Quantum bond vibrations in a C₂₀H₁₆ skeleton with three six-membered rings

In a Su–Schrieffer–Heeger model without Coulomb terms, 20 π electrons in all, each of spin ½, move on 20 carbon atoms, bonded along 1–2–3–4–5–6–7–8–9–10–11–6, 5–14–15–16–17–18–19–20–15, 7–12–13–14. The one-electron matrix h has −t on each of the 22 bonds, and each t is the coordinate of its own untruncated oscillator, with the potential (t − 1)²/κ and the quantum ω. In units of an unstrained bond's hopping, κ = 0.4 and ω = 0.05. Enclose the ground energy E, counted from the free oscillators' zero-point energy.

Bounds are rounded outwards (lower ones down, upper ones up), and both terms of a bond's energy are rounded so as to lower it. The tables' gaps come from the printed numbers.

At t = 1, det(x + h) = (x − 1)(x + 1)(x¹⁸ − 21x¹⁶ + 181x¹⁴ − 835x¹² + 2253x¹⁰ − 3644x⁸ + 3473x⁶ − 1831x⁴ + 461x² − 36). The occupied Hückel levels are −2.449, −2.105, −1.797, −1.600, −1.352, −1.209, −1.000, −0.841, −0.809, −0.364, which before rounding give −27.051. A Lewis structure that doubles 1–2, 3–4, 5–14, 6–11, 7–8, 9–10, 12–13, 15–20, 16–17, 18–19, at t = 1.4, gives E ≤ −10·2.4 = −24.

At any geometry the electrons' energy is at least −tr|X|, with X = h − μ, and tr|X| ≤ tr(A + XA⁻¹X)/2 for every matrix A > 0. That is quadratic in the t's, so H lies above a set of softened harmonic oscillators. For μ = 0 and a diagonal A, each atom adds −A/2. A bond gains −ct², with c the mean of 1/A on its two atoms, and its ground energy is −c/(1 − κc) + (ω/2)(√(1 − κc) − 1).
A = 1.9, as in McClelland's bound, gives E ≥ −20·0.95 − 22(0.6667 + 0.0028) = −33.729. Better, take A = 1.4 on the one atom with one bond, 1.8 on the 14 atoms with two bonds and 2.2 on the five atoms with three bonds:
one bond of type 1–2: c = 40/63, 1 − κc = 47/63, energy −0.8511 − 0.0035
ten bonds of type 2–2: c = 5/9, 1 − κc = 7/9, energy −0.7143 − 0.003
seven bonds of type 2–3: c = 50/99, 1 − κc = 79/99, energy −0.633 − 0.0027
four bonds of type 3–3: c = 5/11, 1 − κc = 9/11, energy −0.5556 − 0.0024
So E ≥ −(1·1.4 + 14·1.8 + 5·2.2)/2 − 1·0.8546 − 10·0.7173 − 7·0.6357 − 4·0.558 = −33.5095.

From above, relaxing the bonds to t = 1 + κp, with p the bond order, moves the levels to −3.00, −2.62, −2.25, −2.02, −1.69, −1.49, −1.27, −1.10, −1.02, −0.52, at an elastic cost of 3.460. From the unrounded levels, that determinant gives E ≤ −30.495, and mixing in states with one phonon and one electron–hole pair gives E ≤ −30.517 (50 ms). The unrounded levels' HOMO–LUMO gap goes from 0.728 to 1.049. The tables give upper minus lower bound relative to the upper bound's gain over Hückel, here 3.466. The choice A = |X|, with μ at the Fermi level, makes the inequality exact at one geometry. At the relaxed one its diagonal is 1.22, 1.73, 1.59, 1.60, 1.89, 1.94, 1.97, 1.62, 1.68, 1.67, 1.63, 1.60, 1.65, 1.88, 1.96, 1.63, 1.70, 1.66, 1.70, 1.63. The first two rows are worked above, and each later bound is a separate certificate with a full matrix A.
A | E ≥ | gap
a number | −33.729 | 93%
by number of bonds | −33.5095 | 86%
|X| with every t ≈ 1.25 | −30.643 | 3.6%
|X| at the relaxed geometry | −30.584 | 1.9%
optimized (10 ms) | −30.584 | 1.9%

At the relaxed geometry the comparison potential touches the true one and is convex, so for classical nuclei that geometry is the global minimum (to 10⁻⁶ in energy). The optimized A leaves frequencies of 0.74 to 0.90 times ω. Against the determinant it loses 0.089, 0.40% of that in the potential's minimum and 99.60% in zero-point energy, while the phonon admixture gains 0.022. Uncertified:
bonds | Hückel p | relaxed t | mean t in the lower bound
1–2 | 0.87 | 1.36 | 1.36
2–3 | 0.49 | 1.17 | 1.17
3–4 | 0.78 | 1.33 | 1.33
4–5 | 0.48 | 1.17 | 1.18
5–6 | 0.50 | 1.20 | 1.20
5–14 | 0.59 | 1.25 | 1.25
6–7 | 0.52 | 1.21 | 1.21
6–11 | 0.57 | 1.22 | 1.22
7–8 | 0.56 | 1.22 | 1.22
7–12 | 0.54 | 1.21 | 1.21
8–9 | 0.72 | 1.29 | 1.29
9–10 | 0.61 | 1.24 | 1.24
10–11 | 0.71 | 1.29 | 1.29
12–13 | 0.73 | 1.30 | 1.29
13–14 | 0.57 | 1.23 | 1.22
14–15 | 0.39 | 1.14 | 1.15
15–16, 15–20 | 0.61 | 1.25 | 1.25
16–17, 19–20 | 0.68 | 1.27 | 1.27
17–18, 18–19 | 0.66 | 1.26 | 1.26

one change | range of relaxed t | E ≥, relaxed A | E ≥, optimized A | E ≤ | gap
ω = 0.03 | as above | −30.549 | −30.549 | −30.508 | 1.2%
ω = 0.3 | as above | −31.027 | −31.015 | −30.614 | 11%
ω = 0.5 | as above | −31.381 | −31.349 | −30.678 | 19%
ω = 1 | as above | −32.266 | −32.153 | −30.805 | 36%
κ = 0.1 | 1.04 to 1.09 | −27.935 | −27.935 | −27.915 | 2.3%
κ = 0.2 | 1.08 to 1.18 | −28.818 | −28.818 | −28.781 | 2.1%
κ = 0.3 | 1.11 to 1.27 | −29.701 | −29.701 | −29.649 | 2.0%
κ = 1.2 | 1.37 to 2.13 | −37.678 | −37.677 | −37.519 | 1.5%
κ = 1.5 | 1.44 to 2.43 | −40.355 | −40.353 | −40.169 | 1.4%